Local energies of the spin-1 Heisenberg two-leg ladder

Each cell n ∈ ℤ has spins aₙ and bₙ of length 1 (ħ = 1), and

H = Σₙ [aₙ·aₙ₊₁ + bₙ·bₙ₊₁ + aₙ·bₙ].

Bound the ground-state energy per cell, e, by Barta's inequality with Jastrow functions.

Bounds are rounded outwards (lower ones down, upper ones and ⟨H⟩ up), but a fraction's decimal after ≈ is rounded to the nearest. Gaps come from the printed bounds.

Turning a₁, b₂, a₃, b₄, … by π about z leaves no positive off-diagonal element. The ground state is then nonnegative, so for any ψ > 0, e is an average of the local energy Hψ/ψ per cell over configurations, and at least its minimum. For spins of length s and z component m, put ψ = φ Π √binomial(2s, s + m). A step from m to m ± 1 then contributes s ∓ m in place of a square root. A pattern lists the sites in the order a₁, b₁, a₂, … and repeats. In patterns, +, 0 and − are m = 1, 0 and −1.

For φ = 1 the local energy is 3 on ++, −1 on +0, −3 on 00, 0 on +++0, −5 on ++−−, −6 on +0−+ and −9 on +−−+, and a search of all patterns finds nothing lower than −9.

For φ = Πₙ u^((aᶻₙ)² + (bᶻₙ)²), lowering aᶻₙ and raising aᶻₙ₊₁ multiplies φ by u^(−2aᶻₙ + 2aᶻₙ₊₁ + 2); lowering bᶻₙ and raising bᶻₙ₊₁, by u^(−2bᶻₙ + 2bᶻₙ₊₁ + 2); lowering aᶻₙ and raising bᶻₙ, by u^(−2aᶻₙ + 2bᶻₙ + 2) (with the values before the move).

pattern | local energy | at u = 7/5
++ | 3 | 3.0000
+0 | −u² | −1.9600
+− | 1 − 2u⁻² | −0.0204
00 | −3u² | −5.8800
+0−0 | −2 − 2u⁻² − u² | −4.9804
+−−+ | −3 − 6u⁻² | −6.0612

Each piece of the local energy depends on at most three consecutive spins, so a configuration is a path through overlapping words, and the lowest is a cycle. The table shows a few, including the lowest from a search of them all, the pattern +−−+, so e ≥ −297/49 ≈ −6.0612.

For φ = Πₙ u^((aᶻₙ)² + (bᶻₙ)²) v^(aᶻₙbᶻₙ) w^(bᶻₙaᶻₙ₊₁), lowering aᶻₙ and raising aᶻₙ₊₁ multiplies φ by u^(−2aᶻₙ + 2aᶻₙ₊₁ + 2) v^(−bᶻₙ + bᶻₙ₊₁) w^(−bᶻₙ₋₁ + bᶻₙ); lowering bᶻₙ and raising bᶻₙ₊₁, by u^(−2bᶻₙ + 2bᶻₙ₊₁ + 2) v^(−aᶻₙ + aᶻₙ₊₁) w^(−aᶻₙ₊₁ + aᶻₙ₊₂); lowering aᶻₙ and raising bᶻₙ, by u^(−2aᶻₙ + 2bᶻₙ + 2) v^(aᶻₙ − bᶻₙ − 1) w^(−bᶻₙ₋₁ + aᶻₙ₊₁).

pattern | local energy | at u = 13/10, v = 15/14, w = 7/5
++ | 3 | 3.0000
+0 | 1 − w − u² | −2.0900
+− | 1 − 2u⁻²vw² | −1.4852
00 | −u²v⁻¹ − 2u² | −4.9573
++−− | −1 − 4u⁻²v⁻²w² | −5.0411
+−−+ | −3 − 2u⁻²vw⁻² − 4u⁻²v²w⁻² | −5.0332
++−0+−0+−−+0−+0− | −1.5 − u⁻²v⁻¹w² − 0.5(u⁻²v + v⁻²w² + v²w⁻¹) − u⁻²vw | −5.0507

With words of five spins, the search finds no cycle below the pattern ++−0+−0+−−+0−+0−, so e ≥ −5.0507.

For φ = Πₙ u^(aᶻₙbᶻₙ) v^(aᶻₙaᶻₙ₊₁ + bᶻₙbᶻₙ₊₁), lowering aᶻₙ and raising aᶻₙ₊₁ multiplies φ by u^(−bᶻₙ + bᶻₙ₊₁) v^(−aᶻₙ₋₁ + aᶻₙ − aᶻₙ₊₁ + aᶻₙ₊₂ − 1); lowering bᶻₙ and raising bᶻₙ₊₁, by u^(−aᶻₙ + aᶻₙ₊₁) v^(−bᶻₙ₋₁ + bᶻₙ − bᶻₙ₊₁ + bᶻₙ₊₂ − 1); lowering aᶻₙ and raising bᶻₙ, by u^(aᶻₙ − bᶻₙ − 1) v^(−aᶻₙ₋₁ + bᶻₙ₋₁ − aᶻₙ₊₁ + bᶻₙ₊₁).

pattern | local energy | at u = 8/11, v = 8/11
++ | 3 | 3.0000
+0 | 1 − v⁻² − v⁻¹ | −2.2656
+− | 1 − 2uv⁻⁴ | −4.1992
00 | −u⁻¹ − 2v⁻¹ | −4.1250
+−−+ | −3 − 2uv⁴ − 4u²v³ | −4.2208
++−−00 | −(4/3)u⁻²v − (5/3)u⁻¹ | −4.1250
++++−−−− | 1 − 2u⁻²v⁻¹ | −4.1992

With words of seven spins, the search finds no cycle below the pattern +−−+, so e ≥ −4.2208.

A matrix-product state of bond dimension 32 gives e ≤ −3.755. Each row below optimizes one factor for every product of z components of its type and of even degree. Distances count places in the order above. The factors printed above were simplified, so a row of the same type can do better. A gap is the distance to −3.755 as a fraction of |e| ≈ 3.755.

products | factors | e ≥ | gap | some lowest patterns | ⟨H⟩ in ψ | time
one site | 2 | −6.00001 | 60% | 00, +−−+ | −2.666 | 0.02 s
pairs, distance ≤ 1 | 4 | −5.014 | 34% | 00, ++−−, +−−+ | −2.383 | 0.03 s
pairs, distance ≤ 2 | 6 | −4.178 | 11% | +−, 00, −+ | −3.577 | 0.06 s
pairs, distance ≤ 3 | 8 | −4.131 | 10% | 00, ++−−, +−−+ | −3.585 | 0.4 s
degree ≤ 4, distance ≤ 1 | 6 | −4.938 | 32% | 00, ++−−, +0−0 | −2.377 | 0.03 s
degree ≤ 4, distance ≤ 2 | 16 | −4.083 | 8.7% | ++−−, +0−0, +−−+ | −3.578 | 0.1 s

So local energies and that state give −4.083 ≤ e ≤ −3.755. The lower bound comes from the optimized factors of the row “degree ≤ 4, distance ≤ 2”, by a separate certificate that is not printed. For comparison, locally translation-invariant density matrices on seven spins give e ≥ −3.895 (0.8 s), a gap of 0.140, which is 2.3 times narrower than the 0.328 of local energies. Altogether, with those density matrices, −3.895 ≤ e ≤ −3.755.